The Ising ferromagnet in a field on a three-dimensional net with coordination 3, 5 and 6, from its Lee–Yang zeros

The infinite net has sites A to E in each cell (r₁,r₂,r₃). The bonds are A–B, A–C, A–D(0,−1,0), B–B(0,0,1), B–C(−1,0,0), B–D, C–C(0,0,1), C–D, D–D(0,0,1), D–E, E–E(0,0,1) and their translates, where a bare letter means cell 0. Relative to all spins up, each bond of unlike spins has weight u = e^(−2βJ) = 3/4, and each down spin z = e^(−2βh) = 1/2. Bound p = lim (ln Z)/N per site.

Bounds are rounded outwards (lower ones down, upper ones up), and the table's gaps come from the printed numbers.

By Lee and Yang all zeros lie at z = e^(iθ), so p is the mean of g(x) = ½ ln(1/4 + (1/2)x) over x = 2 − 2cos θ in [0, 4], and g's derivatives alternate in sign. The cluster expansion p = Σ bₖzᵏ gives cₖ = ⟨cos kθ⟩ = −k bₖ, and then ⟨x⟩ = 2 − 2c₁, ⟨x²⟩ = 6 − 8c₁ + 2c₂, and so on.

A cell has two sites of coordination 3, two sites of coordination 5 and one site of coordination 6, eleven bonds, no triangles and five four-rings. Expanding the density of down spins on Weitz's tree of self-avoiding walks gives, per cell of five sites:
5b₁ = 2u³ + 2u⁵ + u⁶, so c₁ ≈ −0.2993
5b₂ = u⁴ + 2u⁷ + u⁸ − 3u¹⁰ − 2u¹¹ − (3/2)u¹², so c₂ ≈ −0.1530
5b₃ = u⁵ − 4u⁷ + 3u⁸ + (26/3)u⁹ − 4u¹¹ − 4u¹² − 15u¹³ − 7u¹⁴ + (26/3)u¹⁵ + 5u¹⁶ + 6u¹⁷ + (10/3)u¹⁸, so c₃ ≈ −0.06452
5b₄ = u⁶ − (15/2)u⁸ + 5u⁹ + 19u¹⁰ − 10u¹¹ + 7u¹² + 24u¹³ − 63u¹⁴ − 56u¹⁵ + (21/2)u¹⁶ + u¹⁷ + 70u¹⁸ + 78u¹⁹ − (21/2)u²⁰ − 22u²¹ − 19u²² − 20u²³ − (35/4)u²⁴, so c₄ ≈ −0.04267
5b₅ = u⁷ − 12u⁹ + 7u¹⁰ + 46u¹¹ − 32u¹² − 27u¹³ + 102u¹⁴ − (223/5)u¹⁵ − 115u¹⁶ − 123u¹⁷ − 267u¹⁸ + 216u¹⁹ + 536u²⁰ + 217u²¹ + 95u²² − 242u²³ − 481u²⁴ − (943/5)u²⁵ + 50u²⁶ + 88u²⁷ + 80u²⁸ + 70u²⁹ + (126/5)u³⁰, so c₅ ≈ −0.01573
The next cₖ are about 0.0109, 0.0312, 0.0322, 0.0250.

For k = 0, 1, …, the moments mₖ = ⟨xᵏ⟩ begin 1, 26609/10240, then about 8.08809, 27.2708, 95.8956, 345.951. The means of (4 − x)xᵏ begin 14351/10240, then about 2.30605, 5.08159, 13.1875, 37.6309. These means, and the rules and series below, use the unrounded cₖ.

A Gauss, Radau or Lobatto rule replaces the spectrum by a few weighted nodes with the same moments up to order K, fixing none, one or both ends of x's range as nodes. The others are the roots of a polynomial that is orthogonal under the weight which vanishes at those ends. The rule integrates a Hermite interpolant of g, whose remainder has one sign, so rules with a node at 0 give lower bounds and the others upper bounds.
K = 1: Lobatto gives 0.3504 g(0) + 0.6496 g(4) ≈ −0.243 + 0.263, so p ≥ 0.020.
   Gauss gives g(2.599), so p ≤ 0.219.
K = 2: Radau gives 0.16514 g(0) + 0.83486 g(3.1126) ≈ −0.1145 + 0.2468, so p ≥ 0.132.
   Radau gives 0.595217 g(1.64546) + 0.4048 g(4) ≈ 0.02089 + 0.16413, so p ≤ 0.186.
K = 3: Lobatto gives 0.088742 g(0) + 0.58255 g(2.204) + 0.32871 g(4) ≈ −0.062 + 0.088 + 0.133, so p ≥ 0.159.
   Gauss, from the roots of x² − 4.682x + 4.078, gives 0.3912 g(1.157) + 0.6088 g(3.525) ≈ −0.0368 + 0.2129, so p ≤ 0.177.
K = 4: Radau, from the roots of x² − 5.25434x + 5.85976, gives 0.05022 g(0) + 0.424299 g(1.60626) + 0.5255 g(3.648) ≈ −0.03481 + 0.01098 + 0.19167, so p ≥ 0.1678.
   Radau, from the roots of x² − 3.7495214x + 2.5437594, gives 0.2776935 g(0.8893835) + 0.47169478 g(2.8601379) + 0.250611764 g(4) ≈ −0.05058007 + 0.12236584 + 0.10161433, so p ≤ 0.1735.

Gaps are relative to the last row's midpoint, p ≈ 0.172.
K | p ≥ | p ≤ | gap/p
5 | 0.1706 | 0.1726 | 1.2%
6 | 0.17158 | 0.17228 | 0.41%
7 | 0.17193 | 0.17219 | 0.15%
8 | 0.172056 | 0.172150 | 0.055%
9 | 0.172102 | 0.172137 | 0.020%
These rules and 9 exact moments took 4 s. The cluster expansion begins with about 0.1496 + 0.01913 + 0.002688 + 0.0006667 ≈ 0.1721. Over a range of z, K = 8 gives:
z | p ≥ | p ≤
1/10 | 0.030714 | 0.030715
1/4 | 0.079978 | 0.079980
1/2 | 0.172056 | 0.172150
3/4 | 0.2775 | 0.2794
9/10 | 0.3443 | 0.3507

The magnetization is M = ⟨(3/4)/(1/4 + (1/2)x)⟩. That function's derivatives have the opposite signs, so the K = 9 rules swap sides and give 0.60286 ≤ M ≤ 0.60345. Using only |cₖ| ≤ 1 beyond order 9 would leave a gap of 0.00036 in p, 10 times the one in the row K = 9.